A quantum dot of ten unit cubes in two layers

Layer 1:
· A B ·
C D E F

Layer 2:
· · G ·
H I J ·

Layers are stacked along z, with x to the right and y up the page. Bound the lowest eigenvalue λ of the continuum −∇² in the union of A to J, with ψ = 0 on its surface. How is the kinetic energy shared between the directions?

Bounds, including the ranges in percent, are rounded outwards (lower ones down, upper ones up). Gaps and those ranges come from the printed bounds.

Enlarging the dot lowers λ, so the enclosing 4×2×2 box gives λ ≥ π²(1/16 + 1/4 + 1/4) ≥ 5.551. The ball of the same volume 10, with a radius just under 1.3366, lies lower too (Faber–Krahn), so λ ≥ π²/1.3366² ≥ 5.524. Along a wall-to-wall chord of length ℓ, the kinetic energy is at least π²/ℓ² per unit probability. Summed over the axis-parallel chords through a point, 1/ℓ² is 1/16 + 1/4 + 1/4 = 9/16 in D and E; 1/9 + 1/4 + 1/4 = 11/18 in J; 1/4 + 1/4 + 1/4 = 3/4 in B; 1/16 + 1/4 + 1 = 21/16 in C; 1/9 + 1/4 + 1 = 49/36 in H and I; 1/4 + 1/4 + 1 = 3/2 in A and G; and no less in F. So λ ≥ 9π²/16 ≥ 5.551.

A plane section, which costs at least its own lowest level (certified separately), can replace two of the chords. Each cube then pays for its section and for the chord normal to it.

normal | sections and their lower bounds | a cheapest cube | λ ≥
x | BEGJ 4.93; ADI 9.58; CH 12.33; F 19.73 | E: 4.93 + π²/16 | 5.54
y | CDEFHIJ 3.49; ABG 9.58 | D: 3.49 + π²/4 | 5.95
z | ABCDEF 4.48; GHIJ 9.35 | B: 4.48 + π²/4 | 6.94

The inscribed 3×1×2 box CDEHIJ gives λ ≤ 49π²/36 ≤ 13.44. A better trial state mixes the normalized ground states of four boxes, each extended by zero: u₁ on CDEHIJ (3×1×2, level 13.44), u₂ on ABDE (2×2×1, level 14.81), u₃ on BEGJ (1×2×2, level 14.81) and u₄ on CDEF (4×1×1, level 20.36). Where they overlap, (∫uᵢuⱼ, ∫∇uᵢ·∇uⱼ) is (0.291, 1.77) for u₁u₂; (0.214, 1.30) for u₁u₃; (0.535, 6.92) for u₁u₄; (0.360, 2.67) for u₂u₃; (0.510, 6.59) for u₂u₄; (0.209, 1.15) for u₃u₄. These are rounded to the safe side, and ψ = 10u₁ + 8u₂ + 6u₃ − u₄ has ∫ψ² ≥ 286.432 and ∫|∇ψ|² ≤ 3283.24, so λ ≤ 11.47.

Hersch's method gives each shared face its own number p, and adds p∫ψ² over that face to the energy on one side and −p∫ψ² on the other, which changes nothing in total. Each cube then separates into intervals with these Robin coefficients at their ends (∞ at walls), and λ is at least the lowest cube's level. The table gives each interval's two coefficients and its ground state, with rounded constants and coordinates measured within the cube, and adds up the exact levels, each rounded down.

cube | x ends: ground state | y | z | level ≥
A | (∞, −1): x | (−1.2, ∞): sinh(0.790(1−y)) | (∞, ∞): sin(πz) | −0.63 + 9.86 = 9.23
B | (1, ∞): sin(2.03(1−x)) | (−0.7, ∞): sin(0.921(1−y)) | (∞, 1.1): sin(2.06z) | 4.11 + 0.84 + 4.24 = 9.19
C | (∞, −2.1): sinh(2.03x) | (∞, ∞): sin(πy) | (∞, 0.7): sin(1.92z) | −4.12 + 9.86 + 3.68 = 9.42
D | (2.1, −0.3): sin(0.847x + 0.38) | (∞, 1.2): sin(2.09y) | (∞, 1): sin(2.03z) | 0.71 + 4.37 + 4.11 = 9.19
E | (0.3, 3.2): sin(1.38(1−x) + 0.41) | (∞, 0.7): sin(1.92y) | (∞, 0.6): sin(1.88z) | 1.89 + 3.68 + 3.53 = 9.10
F | (−3.2, ∞): sinh(3.19(1−x)) | (∞, ∞): sin(πy) | (∞, ∞): sin(πz) | −10.18 + 9.86 + 9.86 = 9.54
G | (∞, ∞): sin(πx) | (−1.1, ∞): sinh(0.553(1−y)) | (−1.1, ∞): sinh(0.553(1−z)) | 9.86 − 0.31 − 0.31 = 9.24
H | (∞, −1.4): sinh(1.14x) | (∞, ∞): sin(πy) | (−0.7, ∞): sin(0.921(1−z)) | −1.31 + 9.86 + 0.84 = 9.39
I | (1.4, −0.9): sinh(0.809x + 0.66) | (∞, ∞): sin(πy) | (−1, ∞): (1−z) | −0.66 + 9.86 = 9.20
J | (0.9, ∞): sin(1.99(1−x)) | (∞, 1.1): sin(2.06y) | (−0.6, ∞): sin(1.05(1−z)) | 3.97 + 4.24 + 1.10 = 9.31

Hence λ ≥ 9.10, set by E, which beats the planes' 6.94. Subdividing tightens this. Each row below uses the optimal p on its grid for the lower bound, and Rayleigh–Ritz with piecewise triquadratic functions for the upper one. Graded parts grow as 1:3:5 from both ends.

parts per side | numbers p | functions | lower | upper | gap/upper | time
1 | 13 | 27 | 9.22 | 10.46 | 12% | 10 ms
2 equal | 172 | 399 | 9.45 | 10.20 | 7.4% | 40 ms
4 equal | 1648 | 4095 | 9.74 | 10.11 | 3.7% | 0.4 s
4 graded | 1648 | 4095 | 9.84 | 10.09 | 2.5% | 0.6 s
6 graded | 5868 | 14927 | 9.94 | 10.07 | 1.3% | 2.6 s

Let T be the ground state's kinetic energy along one axis. Multiplying that term by t is the same as dividing lengths along the axis by √t, and the new level is at most 10.07 + (t − 1)T.

axis | t | lower | upper | hence
x | 0.64 | 8.74 | 8.94 | T ≤ 3.70
x | 1.44 | 10.76 | 11.03 | T ≥ 1.56
y | 0.64 | 8.21 | 8.40 | T ≤ 5.17
y | 1.44 | 11.35 | 11.63 | T ≥ 2.90
z | 0.64 | 8.44 | 8.66 | T ≤ 4.53
z | 1.44 | 11.26 | 11.52 | T ≥ 2.70

With 9.94 ≤ λ ≤ 10.07, T is 15% to 38% of λ along x (the best trial state has 25.5%), 28% to 53% of λ along y (the best trial state has 39.3%) and 26% to 46% of λ along z (the best trial state has 35.2%).